A lower bound on the ⁴S° energy of Ar¹⁵⁺, starting from three moments of the distance between electrons

In Ar¹⁵⁺, N = 3 electrons move around a fixed nucleus of charge Z = 18. In atomic units their nonrelativistic Hamiltonian is H = Σ h_i + Σ 1/r_ij, with h = −½∇² − Z/r and the second sum over the 3 pairs. We bound E, the lowest energy with total spin S = 3/2, orbital angular momentum L = 0 and odd parity, in the continuum and not just in a basis set. H conserves those and the z components of S and L, so we fix them all. States and levels of H always mean those of this sector. Working is shown rounded, but the final bounds have been verified in interval arithmetic from the exact integrals. Bounds on E are rounded outwards, and the windows between them come from the printed numbers. Some other working uses unrounded values, so its last digits may not match, and a number printed as zero may only be small.

Shells and pairs
The levels of h are −Z²/2n², which is −162 for the K shell (1s) and −40.5 for the L shell (2s and 2p). Call everything orthogonal to them external, or X. There h ≥ −Z²/18 = −18.00. With any K electron, the other two would need L = 0 and odd parity, which two electrons can't have. The lowest occupation of the shells is L³, with a one-electron energy of −(3/8)Z² = −121.5. Its only ⁴S° term comes from the configuration 2p³.

The mean of any function of r₁₂ in a pair state is a combination of the direct and exchange radial integrals F^k and G^k of its k-th Legendre component. For Z = 1 these are:
integral | r₁₂ | 1/r₁₂ | 1/r₁₂²
F⁰(2s,2p) | 2001/256 | 83/512 | 17/420
G¹(2s,2p) | −837/256 | 45/512 | 3/56
F⁰(2p,2p) | 1815/256 | 93/512 | 11/210
F²(2p,2p) | −165/256 | 45/512 | 2/21

They scale as 1/Z, Z and Z². Here are the pair states at Z = 18, with the mean number of pairs that the ⁴S° term has in each.
pair | number | integrals | ⟨r₁₂⟩ | ⟨1/r₁₂⟩ | ⟨1/r₁₂²⟩
2s2p ³P° | 0 | F⁰ − (1/3)G¹ | 0.4948 | 2.391 | 7.329
2p² ³P | 3 | F⁰ − (1/5)F² | 0.4010 | 2.953 | 10.80

The upper bound
Summed over the pairs, the repulsion is 3·2.953 = 8.86, so the hydrogenic state has the energy −112.64. With Z − q in place of Z in its orbitals, it has −(3/8)(Z² − q²) + 0.4922(Z − q). That is least at q = 0.656, and gives E ≤ −112.80.

A first lower bound
Bazley's inequality says that 1/r₁₂ ≥ Π(Π r₁₂ Π)⁻¹Π for any projector Π on pair states. Take Π to project on the LL pair states. The resulting Hamiltonian conserves the occupation of the shells. A pair within Π keeps a repulsion of 1/⟨r₁₂⟩. All other pairs keep nothing.

In L³ the repulsion kept is 3·2.494 = 7.48, which gives an energy of −114.02. Each other occupation that occurs in the sector has a floor under its energy.
occupation | one-electron energy ≥ | lowest term | repulsion kept | floor
L²X | −99.00 | 2s 2p ³P° | 2.02 | −96.98
LX² | −76.50 | – | 0 | −76.50
The only remaining occupation that symmetry doesn't rule out is X³, with a floor of −54.00.
Every floor is higher, so E ≥ −114.02.

Spending the spare energy
The other occupations have energy to spare, and we can trade it for more repulsion in the lowest one. Write V = 1/r₁₂, W = Π(Π r₁₂ Π)⁻¹Π and Q = 1 − Π. Bazley's inequality loses Δ = ΠVΠ − W. For any operator Y, expanding (1 − r₁₂Y)†V(1 − r₁₂Y) ≥ 0 gives V ≥ Y + Y† − Y†r₁₂Y. With Y = (1 − τ)W + τVΠ, that is V ≥ ΠVΠ − (1 − τ)²Δ + τ(QVΠ + ΠVQ). The last term takes the pair out of Π, and we remove it by completing a square with any κ > 0:
V ≥ ΠVΠ − (1 − τ)²Δ − τ²σ²/κ − κQ, where σ² = ΠV²Π − (ΠVΠ)².
The best τ is Δκ/(Δκ + σ²), which recovers τΔ. In return, a pair that is outside Π now attracts with strength κ. We use this only where the other electron is in the L shell, and keep Bazley's inequality elsewhere.

For example, 2p² ³P has Δ = 2.953 − 1/0.4010 = 0.460 and σ² = 10.80 − 2.953² = 2.08. For small κ a class of pairs recovers about κΔ²/σ². Q can be divided as well. Let a pair with both electrons external pay κ′ in place of κ. If σ′² is the share of σ² that comes from such states, then σ²/κ becomes (σ² − σ′²)/κ + σ′²/κ′. Finding σ′² takes further exact integrals, beyond the three moments. Summed over the pairs:
pairs | Δ | σ² | σ′² | Δ²/σ²
LL | 1.38 | 6.24 | 3.51 | 0.30

Each other occupation pays for every pair whose removal leaves the same shells as removing a pair from L³. Its spare energy, the height of its floor above −114.02, has to cover both that payment and the gain in the bound.
occupation | spare energy | payment
L²X | 17.04 | 2κ
LX² | 37.52 | κ′

We optimize the prices in several forms, to two digits, and note which occupation has the least left over.
form | κ | κ′ | least left over | gain
all equal | 8 | 8 | L²X | 0.88
all free | 7.9 | 36 | L²X | 1.04

The proof
LL pairs: σ²/κ is 2.73/7.9 + 3.51/36 = 0.443, so take τ = 0.76 ≈ 1.38/(1.38 + 0.443). The loss is 0.24²·1.38 + 0.76²·0.443 = 0.335.
So L³ keeps a repulsion of 8.86 − 0.34 = 8.52, for an energy of −112.98. After paying, the lowest other floors are −96.98 − 2·7.9 = −112.78 for L²X, −76.50 − 36 = −112.50 for LX² and −54.00 for X³.

Result
−112.98 ≤ E ≤ −112.80. The window of 0.18 is 2.0% of the hydrogenic state's repulsion, where Bazley's inequality alone left 1.22.